Free energy of the spin-½ transverse-field Ising antiferromagnet on the bilayer square lattice at T = 2

The infinite bilayer square lattice has sites A and B in each cell (x,y). The bonds are A–A(1,0), A–A(0,1), A–B, B–B(1,0), B–B(0,1) and their translates, where a bare letter means cell 0. Each site has Pauli matrices X, Y, Z, and H is the sum of XᵢXⱼ over bonds and −4 Zᵢ over sites. Bound f = −T ln tr e^(−H/T) per site.

Bounds are rounded outwards (lower ones down, upper ones up). Gaps and their scale Δ come from the printed numbers, and Δ is rounded up.

Cover the lattice with copies of a tile of N sites. The product of their Gibbs states gives Nf ≤ −T ln tr e^(−H_tile/T) + ⟨cut bonds⟩ (Gibbs–Bogoliubov). For a lower bound, put bonds related by H's symmetries in one class, and divide each coupling in the tile by the share of its class that the tiles keep. H is then the mean of that tiling's symmetric images, and as f is concave in H, Nf is at least the scaled tile's free energy.

The tile 1 = A, 2 = B has these levels.
even number of ↓: on ↑↑, ↓↓, [−8, 1; 1, 8] gives −√65, √65
odd number of ↓: on ↑↓, ↓↑, [0, 1; 1, 0] gives −1, 1
The trace is e^(4.031129) + e^(1/2) + e^(−1/2) + e^(−4.03) ≈ 58.597, and the cut bonds average zero, so f ≤ −4.0706. It lacks a class of bond, and so gives no lower bound.

The tile 1 = A(0,−1), 2 = B(0,−1), 3 = A, 4 = B, repeated by (1,0) and (0,2), has these levels.
even number of ↓: the characteristic polynomial has the factor E⁴ − 272E² + 2048, and the levels are −16.256, −2.784, 0 (×4), 2.784, 16.256
odd number of ↓: −2 − 2√17, −8 (×2), 2 − 2√17, −2 + 2√17, 8 (×2), 2 + 2√17
With them unrounded, the trace is e^(8.128) + e^(5.12) + 2e^(4) + e^(3.12) + e^(1.39) + … ≈ 3695.7, so f ≤ −4.1074. Scaling 1–3, 2–4 by 4 makes the trace e^(9.05455) + e^(7.2170) + e^(5.772) + e^(4.002) + e^(2.77) + … ≈ 10325, so f ≥ −4.6212.

These are the bounds from the most compact tiles found, with times that leave out that search.
N | bonds kept | f ≥ | f ≤ | time
2 | 1 of 5 | – | −4.0706 | <0.01 s
4 | 4 of 10 | −4.6212 | −4.1074 | 0.01 s
6 | 7 of 15 | −4.5196 | −4.1201 | 0.02 s
8 | 12 of 20 | −4.4126 | −4.1477 | 0.04 s

Now order the sites by y, then x, then letter. Give each a shield, a few earlier sites, and let h be its bonds to earlier sites plus its field. By strong subadditivity, f is at least the mean over sites of ⟨h⟩ − T[S(site and shield) − S(shield)]. Each term alone is at least −T ln λmax(R), where R is e^(−h/T) traced over the site.
A has the earlier neighbours A(−1,0), A(0,−1), and R has eigenvalues 7.524 (×2), 9.463 (×2). Its shield then grows by B(−1,0), A(1,−1), B(0,−1).
B has the earlier neighbours A, B(−1,0), B(0,−1), and R has eigenvalues 7.985 (×6), 12.26 (×2). Its shield then grows by B(1,−1), B(2,−1).
So −ln(9.463 × 12.26) gives f ≥ −4.76. The Markov entropy decomposition instead minimizes that mean over density matrices that agree wherever their images under H's symmetries overlap, with shields grown to k sites. Its gap to the best tiling's f ≤ −4.1477 is given relative to Δ = 2.89, the most that the best lower bound lets f lie below −T ln 2.
k | unknown averages | f ≥ | gap/Δ | time
2 | 45 | −4.3592 | 7.3% | 0.2 s
3 | 83 | −4.3246 | 6.1% | 0.2 s
4 | 366 | −4.2914 | 5.0% | 1 s
5 | 1574 | −4.2761 | 4.4% | 19 s

These are some uncertified averages in the density matrices that attain those bounds, with a dash where none of them holds the sites.
average | k = 2 | k = 3 | k = 5
⟨XX⟩ on A, A(1,0) | −0.326 | −0.303 | −0.266
⟨XX⟩ on A, B | −0.329 | −0.294 | −0.263
⟨Z⟩ on A | 0.820 | 0.839 | 0.858
⟨XX⟩ on A, B(−1,0) | 0.386 | 0.231 | 0.206
⟨XX⟩ on A(−1,0), A(0,−1) | 0.402 | 0.377 | 0.199
⟨XX⟩ on A(0,−1), B(−1,0) | – | −0.309 | −0.261

For comparison, the high-temperature series −T ln 2 − (37/4)T⁻¹ + (263/8)T⁻³ is no bound. It is set beside the bounds on f here.
T | k = 3 ≥ | tiles ≤ | series
8 | −6.732 | −6.587 | −6.637
4 | −4.806 | −4.622 | −4.571
2 | −4.325 | −4.147 | −1.902
1 | −4.288 | −4.100 | 22.932
1/2 | −4.320 | −4.099 | 244.153